Pairing of 7 active neutrons in orbits of a spherical Nilsson potential: quasi-spin bounds

Above a frozen core, the model keeps five levels (0d5/2, 1s1/2, 0d3/2, 0f7/2, 1p3/2) at ε = 0, 1.9, 2.4, 7.2, 9.8 MeV, with room for 3, 1, 2, 4, 2 time-reversed pairs. Of the 7 neutrons, one in 0f7/2 stays unpaired (seniority 1), and its fixed energy 7.2 is left out. With p_j pairs in level j, and S₊ = Σ S_j₊ creating a pair in any state,
H = 3.8 p₂ + 4.8 p₃ + 14.4 p₄ + 19.6 p₅ − G S₊S₋, G = 2.5 MeV.
Bound the lowest energy E in this sector.

Bounds are rounded outwards (lower ones down, upper ones up), and the terms that go into them to the safe side. Gaps come from the printed numbers, unless stated otherwise.

Blocking leaves Ω = 3, 1, 2, 3, 2 places for 3 pairs. The levels are quasi-spins 3/2, 1/2, 1, 3/2, 1, with S_j₊S_j₋ = p_j(Ω_j − p_j + 1). The Fermi sea p = (3, 0, 0, 0, 0) gives E ≤ 0 − 2.5·(3·1) = −7.5. The total quasi-spin is ≤ 11/2, so its Casimir gives S₊S₋ ≤ 3·9 = 27 and E ≥ 0 − 2.5·27 = −67.5. The state φ that attains 27 fills each level to 3/11, and has energy (3/11)·95.8 − 67.5 ≤ −41.3.

Cauchy–Schwarz. With weights w = 0.307, 0.114, 0.217, 0.23, 0.132 of sum 1, S₊S₋ ≤ Σ S_j₊S_j₋/w_j, so H ≥ Σ f_j(p_j) with convex f_j:
f₁ = −(2.5/0.307) p(4 − p), increments −24.4, −8.1, 8.1
f₂ = 3.8 p − (2.5/0.114) p(2 − p), increments −18.1
f₃ = 4.8 p − (2.5/0.217) p(3 − p), increments −18.2, 4.8
f₄ = 14.4 p − (2.5/0.23) p(4 − p), increments −18.2, 3.5, 25.3
f₅ = 19.6 p − (2.5/0.132) p(3 − p), increments −18.3, 19.6
The 3 smallest increments end at −18.2 (next: −18.2) and give p = (1, 0, 1, 0, 1), so E ≥ −24.43 + 0 − 18.25 + 0 − 18.28 ≥ −61.0.

Pair vibrations (RPA). Close the lowest level, with three pairs and energy 0. Let b = S_j₋/√Ω_j above and S_j₊/√Ω_j below. Then b†b is at most the number of excitations and [b, b†] ≤ 1, so Bogoliubov's sum of squares for true bosons, if stable, still bounds H from below. Give the bosons the coupling 0.31, and bound the other 2.19 of G by the Casimir. The modes solve
3/z + 1/(3.8 − z) + 2/(4.8 − z) + 3/(14.4 − z) + 2/(19.6 − z) = 1/0.31.
At z = 1.72 the left side is at most 1.745 + 0.481 + 0.650 + 0.237 + 0.112 < 1/0.31, so this chemical potential is stable, and the root below that is ≤ 1.72. Its shift from the closed level gives the zero-point energy, so E ≥ 0 − (1.72 − 0) − 2.19·27 ≥ −60.9.

Two-level pieces. Write H as a sum of four pieces, each with one step of the spectrum and a share of G, so that E is at least the sum of their minima. With q pairs above level k, a piece is tridiagonal in q, for two quasi-spins that Perron–Frobenius makes maximal.
k | piece | quasi-spins | q | lowest ≥
1 | 3.8 q − 0.6 S₊S₋ | 3/2, 4 | 0 to 3 | −9.09
2 | 1 q − 0.15 S₊S₋ | 2, 7/2 | 0 to 3 | −2.51
3 | 9.6 q − 1.4 S₊S₋ | 3, 5/2 | 0 to 3 | −28.06
4 | 5.2 q − 0.35 S₊S₋ | 9/2, 1 | 0 to 2 | −8.12
Piece 1 has diagonal (−1.8, −3.4, −2.6, 0.6) and off-diagonal −0.6·(√24, √56, √54). Shifted by 9.09, its pivots are 7.29, 4.50, 2.01, 0.041 > 0.
Piece 2 has diagonal (−0.9, −0.95, −0.4, 0.75) and off-diagonal −0.15·(√42, √72, √60). Shifted by 2.51, its pivots are 1.61, 0.973, 0.445, 0.23 > 0.
Piece 4 has diagonal (−7.35, −1.1, 6.55) and off-diagonal −0.35·(√42, √32). Shifted by 8.12, its pivots are 0.770, 0.338, 3.1 > 0.
Summing all four, E ≥ −47.78.

Barta. No off-diagonal element of H is positive, so E is at least the least local energy Hψ/ψ of any ψ > 0. With the amplitude Π x_j^p_j on each placement of the 3 pairs, Hψ/ψ = Σ 2ε_j p_j − G[3 + (Σ p_j/x_j)(Σ (Ω_j − p_j) x_j)]. For x = 1, 0.839, 0.814, 0.589, 0.512, the five lowest of the 28 fillings p and the highest are
(0, 0, 0, 1, 2): 53.6 − 2.5·(3 + 5.6041·6.645) ≥ −47.00
(0, 0, 0, 3, 0): 43.2 − 2.5·(3 + 5.0934·6.491) ≥ −46.96
(2, 1, 0, 0, 0): 3.8 − 2.5·(3 + 3.1919·5.419) ≥ −46.95
(3, 0, 0, 0, 0): 0 − 2.5·(3 + 3·5.258) ≥ −46.94
(0, 1, 2, 0, 0): 13.4 − 2.5·(3 + 3.6489·5.791) ≥ −46.93
(2, 0, 0, 0, 1): 19.6 − 2.5·(3 + 3.9532·5.746) ≥ −44.69
So E ≥ −47.00.

The projected BCS state (S₁₊ + 0.85 S₂₊ + 0.82 S₃₊ + 0.58 S₄₊ + 0.5 S₅₊)³|blocked⟩/3! has a squared norm of about 32.7, the t³ coefficient of (1 + t)³ (1 + 0.7225 t) (1 + 0.6724 t)² (1 + 0.3364 t)³ (1 + 0.25 t)². It has ⟨p⟩ ≈ 1.25, 0.330, 0.625, 0.527, 0.269 and, from unrounded values, Σ 2ε_j⟨p_j⟩ ≤ 17.1223 and ⟨S₊S₋⟩ ≥ 25.25836, so E ≤ 17.1223 − 2.5·25.25836 ≤ −46.023. Barta's least and greatest local energies Hψ/ψ for a converged ψ > 0 (28 components, 10 ms) give −46.028 ≤ E ≤ −46.027, with ⟨p⟩ ≈ 1.25, 0.332, 0.625, 0.530, 0.268. That upper bound is a gain of 38.527 MeV on the sea, of which this projected state misses 0.010%.

The column G = 2.5 gives the gap from each lower bound above to −46.027, as a share of that gain. The other two use their own gains, and retuned, unrounded bounds.
method | G = 0.625 | G = 2.5 | G = 10 | time
Casimir | 450% | 56% | 12% | <1 ms
Cauchy–Schwarz | 61% | 39% | 28% | 40 ms
bosons | 180% | 39% | 8.5% | 0.1 s
two-level pieces | 74% | 4.6% | 0.24% | 60 ms
Barta | 42% | 2.5% | 0.13% | 20 ms